Counting the bound states of a Hulthén potential with exponential terms

A particle in three dimensions has H = −∇² + V with V = −6/(e^r − 1) − 2e^(−r) − 6e^(−2r) (ħ²/2m = 1). How many levels E₀ < E₁ < … lie below the continuum among s states? Also enclose the highest of them.

Bounds are rounded outwards (lower ones down, upper ones up). Gaps and percentages come from the rounded numbers as printed.

All levels below are those among s states. On u = rψ, with u(0) = 0, H acts as −u″ + Vu. Put z = 1 − e^(−r) ∈ (0, 1), so that z′ = 1 − z and V = −6/z − 2 + 14z − 6z². The continuum starts at 0, which is also the min–max value of any level that doesn't exist.

The Hulthén potential V₀ = −9/z has levels eₙ = −(9 + (n + 1)²)²/(2n + 2)² while (n + 1)² < 9, and a continuum from −9. Since
  z(V − V₀ − 9) = 3 − 11z + 14z² − 6z³ = (1 − z)[6(z − 2/3)² + 1/3] ≥ 0
min–max gives E₂ ≥ −9 + 9 = 0. So there are at most two levels among s states.

Take φ = z e^(−r) and the orthogonal χ = (z − 3/5)φ. Matrix elements are taken as (g, Hh) = ∫(g′h′ + Vgh). Averaging over the normalized φ², ⟨zⁿ⁺¹⟩/⟨zⁿ⟩ = (n + 3)/(n + 5), so ⟨1/z²⟩ = 6, ⟨1/z⟩ = 2, ⟨z⟩ = 3/5, ⟨z²⟩ = 2/5, ⟨z³⟩ = 2/7 and ⟨z⁴⟩ = 3/14. Then
  (φ, Hφ) = ⟨1/z² − 10/z + 2 + 14z − 6z²⟩ = 6 − 20 + 2 + 42/5 − 12/5 = −6
  (φ, Hχ) = ⟨−3/(5z²) + 8/z − 71/5 − 22z/5 + 88z²/5 − 6z³⟩ = −18/5 + 16 − 71/5 − 66/25 + 176/25 − 12/7 = 31/35
  (χ, Hχ) = ⟨9/(25z²) − 6/z + 508/25 − 444z/25 − 299z²/25 + 106z³/5 − 6z⁴⟩ = 54/25 − 12 + 508/25 − 1332/125 − 598/125 + 212/35 − 9/7 = −33/175
  ‖χ‖² = ⟨9/25 − 6z/5 + z²⟩ = 9/25 − 18/25 + 2/5 = 1/25
The Ritz values solve (E + 6)(E + 33/7) = 961/49, so E₀ ≤ −75/14 − √((9/14)² + 961/49) < −9.832 and E₁ ≤ −75/14 + √((9/14)² + 961/49) = 5√157/14 − 75/14 < −0.882. That is below 0, so the count among s states is exactly two.

The Hulthén potential V₀ = −25/(3z) has levels eₙ = −(25/3 + (n + 1)²)²/(2n + 2)² while (n + 1)² < 25/3, and a continuum from −25/3. Since
  z(V − V₀ − 97/12) = 7/3 − 121z/12 + 14z² − 6z³ = (z − 7/12)²(383/56 − 6z) + (9/56)(z − 7/36)² ≥ 0
min–max gives E₁ ≥ −1369/144 + 97/12 = −205/144.

So −1.424 ≤ E₁ ≤ −0.882, a gap of 59% of its binding energy. Numerically (uncertified) E₁ ≈ −0.9247. On the same scale the lower bound misses it by 54%, and the upper by 4.6%.